Electron capture from B⁴⁺ (n = 4) into O⁷⁺ (n = 6)

An electron in ℝ³ has H = −½Δ − 8/r_A − 5/r_B in atomic units, with A and B fixed R apart. In ξ = (r_A+r_B)/R and η = (r_B−r_A)/R, the level 8kπ of OB¹²⁺ has axial angular momentum m = 1, no node in ξ and 6 nodes in η, and 9lπ has one more in η (the names are those of the united atom). How close do their energies E come for 20 ≤ R ≤ 30?

Bounds are rounded outwards (lower ones down, upper ones up). Percentages and the tables' bounds on the gap come from the printed numbers.

A's n = 6 parabolic state with n₁ = 0, n₂ = 4 has E ≈ −8/9 − 5/R − 45/(2R²) − 2745/(32R³), and B's n = 4 state with n₂ = 2 has E ≈ −25/32 − 8/R − 96/(5R²) − 576/(25R³). To order 1/R these uncertified curves meet at 3/(31/288) = 27.9, and with all their terms at 25.8. Their combinations have 4 + 2 = 6 or 7 nodes in η.

With E = −2p²/R², 2r_Ar_B(H−E) is the sum of X = −∂(ξ²−1)∂ + 1/(ξ²−1) + p²(ξ²−1) − 13Rξ on ξ > 1 and Y = −∂(1−η²)∂ + 1/(1−η²) + p²(1−η²) − 3Rη on |η| < 1. Both levels use X's lowest eigenvalue α, with Y's seventh or eighth β. Those never coincide, so 8kπ and 9lπ can't cross. As α + β grows with p and vanishes at a level, the level is above a trial energy exactly when α + β > 0 there. On Laguerre and Legendre series, X and Y are diagonal plus a sum of squares. Dropping the squares beyond a cut gives exact floors under α and β, and zeroing the coefficients beyond it gives ceilings.
At R = 25.6575 and p = 19.2431, 8kπ has α ≤ −273.468 and β ≤ 273.467, so α + β ≤ −0.001, and 9lπ has α ≥ −273.4686 and β ≥ 273.4697, so α + β ≥ 0.0011. In Y, 370.3(1−η²) − 76.97η crests at η = −0.10 with the value 374.3, 100.8 above 8kπ's β ≈ 273.5, so the electron has to tunnel from B to A.

At 25.6575, cuts at N Laguerre and L Legendre terms give:
N | L | 8kπ | 9lπ | apart by at least | time
2 | 17 | [−1.35, −1.12] | [−1.20, −1.08] | overlap | 10 ms
2 | 19 | [−1.183, −1.124] | [−1.137, −1.114] | overlap | 10 ms
3 | 21 | [−1.1323, −1.1249] | [−1.1251, −1.1235] | overlap | 10 ms
3 | 24 | [−1.12517, −1.12499] | [−1.12506, −1.12497] | overlap | 10 ms
4 | 27 | [−1.1250086, −1.1250078] | [−1.1249911, −1.1249903] | 0.0000167 | 20 ms
5 | 30 | [−1.1250079, −1.1250078] | [−1.1249904, −1.1249903] | 0.0000174 | 20 ms

From 20 to 30 the two trade places. The last column has each one's probability (uncertified) of being on B's side of the crest in Y's potential.
R | 8kπ | 9lπ | gap ≤ | on B
20 | [−1.237, −1.236] | [−1.213, −1.212] | 0.025 | >0.99, 0.01
25.645 | [−1.125187, −1.125186] | [−1.125138, −1.125137] | 5.0×10⁻⁵ | 0.97, 0.03
25.654 | [−1.125056, −1.125055] | [−1.125034, −1.125033] | 2.3×10⁻⁵ | 0.79, 0.21
25.6575 | [−1.12500789, −1.12500788] | [−1.12499038, −1.12499037] | 1.76×10⁻⁵ | 0.49, 0.51
25.661 | [−1.124965, −1.124964] | [−1.124943, −1.124942] | 2.3×10⁻⁵ | 0.20, 0.80
25.67 | [−1.124861, −1.124860] | [−1.124813, −1.124812] | 4.9×10⁻⁵ | 0.03, 0.97
30 | [−1.085, −1.084] | [−1.071, −1.070] | 0.015 | <0.01, >0.99

A table says nothing between its rows, but the product RE falls as R grows, by the virial theorem. So on a stretch [x, y] the gap is at least (y × 9lπ's floor at y − x × 8kπ's ceiling at x)/y. For instance,
on [29.62, 30], (29.62×1.087 − 30×1.071)/30 ≥ 0.00223;
on [29.27, 29.62], (29.27×1.09 − 29.62×1.075)/29.62 ≥ 0.00212;
on [28.95, 29.27], (28.95×1.093 − 29.27×1.079)/29.27 ≥ 0.00205;
on [25.65761, 25.6578], (25.65761×1.1250064 − 25.6578×1.1249865)/25.6578 ≥ 1.15×10⁻⁵;
on [25.65742, 25.65761], (25.65742×1.1250089 − 25.65761×1.124989)/25.65761 ≥ 1.15×10⁻⁵;
on [25.65723, 25.65742], (25.65723×1.1250114 − 25.65742×1.1249915)/25.65742 ≥ 1.15×10⁻⁵;
on [20.35, 20.81], (20.35×1.227 − 20.81×1.197)/20.81 ≥ 0.00287;
on [20, 20.35], (20×1.236 − 20.35×1.206)/20.35 ≥ 0.00874.
199 stretches prove a gap of at least 1.00×10⁻⁵, 299 stretches (5.8 s) prove 1.60×10⁻⁵, and 505 stretches (11 s) prove 1.72×10⁻⁵. So the least gap is in [1.72×10⁻⁵, 1.76×10⁻⁵], which fixes it to 2.3%; its top end is 0.0023% of B⁴⁺'s n = 4 binding energy.

The slopes of the two series differ by 3/R² − 6.6/R³ − 188/R⁴ = 0.00372 at R = 25.7. With that, Landau–Zener theory (no bound) gives even odds of capture in one passage at the radial speed π(1.76×10⁻⁵)²/(2 ln 2 × 0.00372) = 1.9×10⁻⁷.